Testing the textbook uncertainty estimate for a three-term power-law potential in four dimensions

(a) A particle in four dimensions has H = −∇² + V with V = r³/4 + 4r − 4/r (ħ²/2m = 1). E₀ is its lowest energy. The kinetic energy here is at least 4/⟨r²⟩. Let C be the minimum over s > 0 of F = 4/s² + V(s). Prove or refute the claim E₀ ≥ C.
(b) As in (a), with V = 4r³ + 4r − 4/r.
(c) As in (a), with V = 9r³ + 4r − 4/r.

Bounds, including those on C, are rounded outwards (lower ones down, upper ones up). Gaps and percentages come from the rounded numbers as printed.

(a) The ground state has no node, so work among radial states. Here ∇²ψ = ψ″ + 3ψ′/r, with weight r³.

Jensen's inequality would settle it if V were convex in r², but 4r and −4/r are concave in it. Here F = s³/4 + 4s − 4/s + 4/s², and
  s²(F − 21/5) = s⁵/4 + 4s³ − 21s²/5 − 4s + 4 = (s − 1)²(s³/4 + s²/2 + 19s/4 + 19/16) + (289/80)(s − 15/17)² ≥ 0
while F(1) = 1/4 + 4 − 4 + 4 = 17/4 = 4.25. So C is at most that, and at least 21/5 = 4.2.

The state ψ = e^(−ar) has ⟨rⁿ⁺¹⟩/⟨rⁿ⟩ = (n + 4)/(2a), and kinetic energy a². So ⟨H⟩ = a² + 15/(4a³) + 8/a − 8a/3, which has a minimum near a = 2.30, and a = 2 gives E₀ ≤ 4 + 15/32 + 4 − 16/3 = 301/96 < 3.14. That is less than C, so the claim is false.

A valid lower bound. For real W(r), integrating ‖ψ′ + Wψ‖² by parts gives H = A†A + U, with A = d/dr + W and U = V + div W − W², where div W = W′ + 3W/r (it is enough to treat ψ that vanish near r = 0). As A†A ≥ 0, E₀ ≥ inf U, and a number lies under U if the difference can be written with no negative term. With W = a, U = r³/4 + 4r − a² + (3a − 4)/r, and inf U is largest near a = 2.09. For W = 2,
  div W = 6/r and W² = 4
  U = r³/4 + 4r − 4 + 2/r
  r(U − 8/5) = r⁴/4 + 4r² − 28r/5 + 2 = (98/25)(r − 5/7)² + r⁴/4 + 2r²/25 ≥ 0
so E₀ ≥ 8/5 = 1.6.

So 1.60 ≤ E₀ ≤ 3.14, a gap of 31% of the kinetic energy (5.00). Numerically (uncertified) E₀ ≈ 2.747. On the same scale the lower bound misses it by 23%, and the upper by 7.9%. C ≈ 4.235 lies above the numerical E₀ by 30% of that scale.

(b) Jensen's inequality would settle it if V were convex in r², but 4r and −4/r are concave in it. Here F = 4s³ + 4s − 4/s + 4/s², and
  s²(F − 77/12) = 4s⁵ + 4s³ − 77s²/12 − 4s + 4 = (s − 3/4)²(4s³ + 6s² + 43s/4 + 691/192) + (175/64)(s − 17/20)² ≥ 0
while F(3/4) = 27/16 + 3 − 16/3 + 64/9 = 931/144 < 6.47. So C is at most that, and at least 77/12 > 6.41.

The state ψ = e^(−a²r²/2) has ⟨rⁿ⁺²⟩/⟨rⁿ⟩ = (n + 4)/(2a²) and ⟨r⟩ = 3√π/(4a), and kinetic energy 2a². So ⟨H⟩ = 2a² + 15√π/(2a³) + 3√π/a − 2√π·a, which has a minimum near a = 1.94, and a = 2 gives E₀ ≤ 8 + 15√π/16 + 3√π/2 − 4√π = 8 − 25√π/16 < 5.24. That is less than C, so the claim is false.

A valid lower bound. With W = kr + b + a/r, U = 4r³ − k²r² + (4 − 2bk)r − 2ak − b² + 4k + (−2ab + 3b − 4)/r + (2a − a²)/r², and inf U is largest near a = 0.0855, b = 0.922 and k = 2.37. For W = 5r/2 + 4/5 + 1/(8r),
  div W = 10 + 12/(5r) + 1/(4r²) and W² = 25r²/4 + 4r + 253/200 + 1/(5r) + 1/(64r²)
  U = 4r³ − 25r²/4 + 1747/200 − 9/(5r) + 15/(64r²)
  r²(U − 97/20) = 4r⁵ − 25r⁴/4 + 777r²/200 − 9r/5 + 15/64 = (r − 9/10)²[4r(r − 1/3)² + (10487/2916)(r − 5901/20974)² + 3971/849447] + 74r⁴/3645 + 77r³/6075 ≥ 0
so E₀ ≥ 97/20 = 4.85.

So 4.85 ≤ E₀ ≤ 5.24, a gap of 5.0% of the kinetic energy (7.73). Numerically (uncertified) E₀ ≈ 5.075. On the same scale the lower bound misses it by 2.9%, and the upper by 2.1%. C ≈ 6.457 lies above the numerical E₀ by 18% of that scale.

(c) Jensen's inequality would settle it if V were convex in r², but 4r and −4/r are concave in it. Here F = 9s³ + 4s − 4/s + 4/s², and
  s²(F − 33/4) = 9s⁵ + 4s³ − 33s²/4 − 4s + 4 = (s − 2/3)²(9s³ + 12s² + 16s + 11/3) + (49/12)(s − 16/21)² ≥ 0
while F(2/3) = 8/3 + 8/3 − 6 + 9 = 25/3 < 8.34. So C is at most that, and at least 33/4 = 8.25.

The state ψ = e^(−a²r²/2) has ⟨rⁿ⁺²⟩/⟨rⁿ⟩ = (n + 4)/(2a²) and ⟨r⟩ = 3√π/(4a), and kinetic energy 2a². So ⟨H⟩ = 2a² + 135√π/(8a³) + 3√π/a − 2√π·a, which has a minimum near a = 2.17, and a = 9/4 gives E₀ ≤ 81/8 + 40√π/27 + 4√π/3 − 9√π/2 = 81/8 − 91√π/54 < 7.14. That is less than C, so the claim is false.

A valid lower bound. With W = kr + b + a/r, U = 9r³ − k²r² + (4 − 2bk)r − 2ak − b² + 4k + (−2ab + 3b − 4)/r + (2a − a²)/r², and inf U is largest near a = 0.118, b = 0.697 and k = 3.37. For W = 27r/8 + 11/16 + 1/(8r),
  div W = 27/2 + 33/(16r) + 1/(4r²) and W² = 729r²/64 + 297r/64 + 337/256 + 11/(64r) + 1/(64r²)
  U = 9r³ − 729r²/64 − 41r/64 + 3119/256 − 135/(64r) + 15/(64r²)
  r²(U − 107/16) = 9r⁵ − 729r⁴/64 − 41r³/64 + 1407r²/256 − 135r/64 + 15/64 = (r − 1/4)²[(r − 3/4)²(9r + 931/192) + (169/96)(r − 9/13)²] + (1/32)(r − 17/32)² + 77/32768 ≥ 0
so E₀ ≥ 107/16 > 6.68.

So 6.68 ≤ E₀ ≤ 7.14, a gap of 4.8% of the kinetic energy (9.62). Numerically (uncertified) E₀ ≈ 6.992. On the same scale the lower bound misses it by 3.2%, and the upper by 1.5%. C ≈ 8.318 lies above the numerical E₀ by 14% of that scale.